Necessary and sufficient conditions for the tail 1/r⁸ with interior r to bind

In the continuum in three dimensions, H = −∇² − g v(r) (ħ = 1, mass ½), with v(r) = r for r < 1 and v(r) = 1/r⁸ beyond. For angular momenta ℓ = 0, 1, 2, 3, 4, 7 and 15, bound the coupling at which the first bound state appears.

Bounds and their coefficients are rounded outwards (lower bounds down, sufficient couplings up). The table of lower bounds and the errors come from the printed numbers.

With t = ln r and λ = ℓ + ½, a sector binds exactly when some w(t), which stands for √r times the radial function, has ∫(w′² + λ²w²) dt < g∫q w² dt, where q = r²v. Hölder's inequality and the sharp Sobolev inequality on the line then require g^p I(p) ≥ C(2λ)^(2p−1), with I(p) = ∫q^p dt and C = p^p Γ(p)²/((p − 1)^(p−1) Γ(2p)) (Glaser–Martin–Grosse–Thirring). p = 1 is Bargmann's condition.

I(1) = ∫₀¹ r² dr + ∫₁^∞ dr/r⁷ = 1/3 + 1/6 = 1/2 = 0.5, so g ≥ 4λ
I(5/4) ≈ 0.400000, so g ≥ 5.3667λ^(6/5)
I(3/2) ≈ 0.333333, so g ≥ 5.3120λ^(4/3)
I(2) = ∫₀¹ r⁵ dr + ∫₁^∞ dr/r¹³ = 1/6 + 1/12 = 1/4 = 0.25, so g ≥ 4.6188λ^(3/2)
I(3) = ∫₀¹ r⁸ dr + ∫₁^∞ dr/r¹⁹ = 1/9 + 1/18 = 1/6 ≈ 0.166667, so g ≥ 3.5088λ^(5/3)
I(4) = ∫₀¹ r¹¹ dr + ∫₁^∞ dr/r²⁵ = 1/12 + 1/24 = 1/8 = 0.125, so g ≥ 2.8857λ^(7/4)
I(6) = ∫₀¹ r¹⁷ dr + ∫₁^∞ dr/r³⁷ = 1/18 + 1/36 = 1/12 ≈ 0.0833333, so g ≥ 2.2575λ^(11/6)
p → ∞ is Hardy's bound. q peaks at r = 1, and q ≤ 1 gives g ≥ λ².

The resulting lower bounds on g are:
ℓ | p = 1 | 5/4 | 3/2 | 2 | 3 | 4 | 6 | ∞
0 | 2.00 | 2.335 | 2.10 | 1.63 | 1.10 | 0.857 | 0.633 | 0.250
1 | 6.00 | 8.73 | 9.12 | 8.48 | 6.89 | 5.86 | 4.74 | 2.25
2 | 10.0 | 16.1 | 18.02 | 18.25 | 16.1 | 14.3 | 12.1 | 6.25
3 | 14.0 | 24.1 | 28.2 | 30.24 | 28.3 | 25.8 | 22.4 | 12.2
4 | 18.0 | 32.6 | 39.4 | 44.09 | 43.0 | 40.1 | 35.5 | 20.2
7 | 30.0 | 60.2 | 77.9 | 94.8 | 100.8 | 98.0 | 90.7 | 56.2
15 | 62.0 | 143 | 205 | 281 | 338 | 349.4 | 343.4 | 240

Martin's s-wave condition is g² ∫v dr ∫r²v dr ≥ 1. Here ∫v dr = 1/2 + 1/7 = 9/14 ≈ 0.642857 and ∫r²v dr = 1/4 + 1/5 = 9/20 = 0.45, so g ≥ 1.85.

Any trial w gives a sufficient coupling, the left side's integral over the right's. Calogero's has a kink at r = R, and the Sobolev optimizers are smooth.
ℓ = 0: √min(r/R, R/r) with R = 0.93 gives 1/0.39677, or 2.53. √sech(ln(r/0.87)) gives (3π/8)/0.473194, or 2.49.
ℓ = 1: min(r/R, R/r)^(3/2) with R = 0.95 gives 3/0.28214, or 10.64. √sech(3 ln(r/0.91)) gives (9π/8)/0.381646, or 9.261.
ℓ = 2: min(r/R, R/r)^(5/2) with R = 0.96 gives 5/0.21940, or 22.8. sech(5 ln(r/0.92)/2) gives (20/3)/0.353004, or 18.89.
ℓ = 3: min(r/R, R/r)^(7/2) with R = 0.97 gives 7/0.17959, or 39.0. sech(7 ln(r/0.94)/2) gives (28/3)/0.303281, or 30.775.
ℓ = 4: min(r/R, R/r)^(9/2) with R = 0.97 gives 9/0.15215, or 59.2. sech(9 ln(r/0.95)/2) gives 12/0.264887, or 45.31.
ℓ = 7: min(r/R, R/r)^(15/2) with R = 0.98 gives 15/0.10434, or 144. sech²(15 ln(r/0.95)/4) gives 24/0.233963, or 102.59.
ℓ = 15: min(r/R, R/r)^(31/2) with R = 0.99 gives 31/0.056830, or 546. sech³(31 ln(r/0.97)/6) gives (1984/35)/0.159977, or 354.34.

A validated node count gives the true thresholds, and relative errors are measured from the middle of its interval. The table has them for the better upper bound and for the best finite p above. Its last columns share out the latter's loss, unless that is negligible, between the two inequalities, in the true state (uncertified).
ℓ | between | upper bound's error | p | its error | Hölder's share | Sobolev's
0 | 2.3763 and 2.3764 | 4.8% | 5/4 | 1.7% | 77% | 23%
1 | 9.2363 and 9.2364 | 0.27% | 3/2 | 1.3% | 83% | 17%
2 | 18.712 and 18.713 | 0.95% | 2 | 2.5% | 76% | 24%
3 | 30.6780 and 30.6781 | 0.32% | 2 | 1.4% | 83% | 17%
4 | 45.055 and 45.056 | 0.56% | 2 | 2.1% | 80% | 20%
7 | 102.208 and 102.209 | 0.37% | 3 | 1.4% | 80% | 20%
15 | 353.453 and 353.454 | 0.25% | 4 | 1.1% | 81% | 19%